Bazley's bounds for Hooke's atom

Two electrons in ℝ³ have H = ½(p₁² + p₂² + r₁² + r₂²) + V in oscillator units, with V = 2/r at distance r. In atomic units that is ω = 1/4. E is the lowest level with relative angular momentum 4 (a singlet) and an unexcited centre of mass.

Bounds are rounded outwards (lower ones down, upper ones up). Gaps come from the printed numbers.

Write the state as f(r) times the free r⁴ exp(−r²/4). On f, H = 7 + K + V, and means ⟨…⟩ have the weight r¹⁰ exp(−r²/2). Here Krᵏ = k rᵏ − k(k + 9) rᵏ⁻², so Kr² = −22 + 2r² and Kr⁴ = −52r² + 4r⁴. ⟨Krᵏ⟩ = 0 and ⟨r⟩ = μ = (256/63)√(2/π) ≈ 3.242198 give ⟨r⁻¹⟩ = (1/10)μ, ⟨r²⟩ = 11, ⟨r³⟩ = 12μ, ⟨r⁴⟩ = 143, ⟨r⁵⟩ = 168μ, ⟨r⁶⟩ = 2145, ⟨r⁷⟩ = 2688μ, ⟨r⁸⟩ = 36465 and ⟨r⁹⟩ = 48384μ.

K has eigenfunctions f₀ = 1, f₁ = 1 − (1/11)r² and f₂ = 1 − (2/11)r² + (1/143)r⁴, at 0, 2 and 4, and ⟨f₁²⟩ = ⟨1 − (2/11)r² + (1/121)r⁴⟩ = 1 − 2 + 13/11 = 2/11 and ⟨f₂²⟩ = ⟨1 − (4/11)r² + (74/1573)r⁴ − (4/1573)r⁶ + (1/20449)r⁸⟩ = 1 − 4 + 74/11 − 60/11 + 255/143 = 8/143. If P projects on the first n, Schwarz's inequality gives Bazley's V ≥ P(PV⁻¹P)⁻¹P. K plus this smaller operator is an n × n matrix with all other levels untouched, so its levels are lower bounds. V⁻¹ = r/2 needs
⟨f₀|r|f₀⟩ = ⟨r⟩ = μ
⟨f₀|r|f₁⟩ = ⟨r − (1/11)r³⟩ = μ − (12/11)μ = −(1/11)μ
⟨f₁|r|f₁⟩ = ⟨r − (2/11)r³ + (1/121)r⁵⟩ = μ − (24/11)μ + (168/121)μ = (25/121)μ
⟨f₀|r|f₂⟩ = ⟨r − (2/11)r³ + (1/143)r⁵⟩ = μ − (24/11)μ + (168/143)μ = −(1/143)μ
⟨f₁|r|f₂⟩ = ⟨r − (3/11)r³ + (37/1573)r⁵ − (1/1573)r⁷⟩ = μ − (36/11)μ + (6216/1573)μ − (2688/1573)μ = −(47/1573)μ
⟨f₂|r|f₂⟩ = ⟨r − (4/11)r³ + (74/1573)r⁵ − (4/1573)r⁷ + (1/20449)r⁹⟩ = μ − (48/11)μ + (12432/1573)μ − (10752/1573)μ + (48384/20449)μ = (131/1859)μ.
Normalized, V⁻¹ ≈ [[1.621, −0.3456, −0.04793], [−0.3456, 1.842, −0.4803], [−0.04793, −0.4803, 2.042]], which is inverted before rounding.
n = 1 gives the level 2/(μ) ≈ 0.617 < 2, so E − 7 ≥ 0.616.
For n = 2, inverting and adding K gives [[0.643, 0.121], [0.121, 2.565]], with lowest eigenvalue 1.604 − √(0.961² + 0.121²) ≈ 0.635 < 4, so E − 7 ≥ 0.635.
For n = 3, inverting and adding K gives [[0.6467, 0.1335, 0.0466], [0.1335, 2.6059, 0.1456], [0.0466, 0.1456, 4.5251]], with lowest eigenvalue 0.637 < 6, so E − 7 ≥ 0.637.

From above, ⟨1/r − (1/11)r⟩ = (1/10)μ − (1/11)μ = (1/110)μ and ⟨1/r − (2/11)r + (1/121)r³⟩ = (1/10)μ − (2/11)μ + (12/121)μ = (21/1210)μ give the Ritz matrix [[0.6484, 0.1382], [0.1382, 2.6190]], with lowest eigenvalue 1.6337 − √(0.9853² + 0.1382²) ≈ 0.639. Here are the bounds on E − 7, with gaps relative to V's shift of this level, about 0.638.
n | lower | upper | gap
1 | 0.616 | 0.649 | 5.2%
2 | 0.6350 | 0.6388 | 0.60%
4 | 0.63784 | 0.63819 | 0.055%
8 | 0.638132 | 0.638156 | 0.0038%
16 | 0.6381529 | 0.6381541 | 0.00019%
32 | 0.638153976 | 0.638154022 | 7.2×10⁻⁶%
Even functions miss the cusp f′(0)/f(0) = 1/5. Inner projections and Rayleigh–Ritz on 4 powers of r, odd ones included (10 ms), give 0.638153985 ≤ E − 7 ≤ 0.638154024. Altogether 7.638153985 ≤ E ≤ 7.638154022.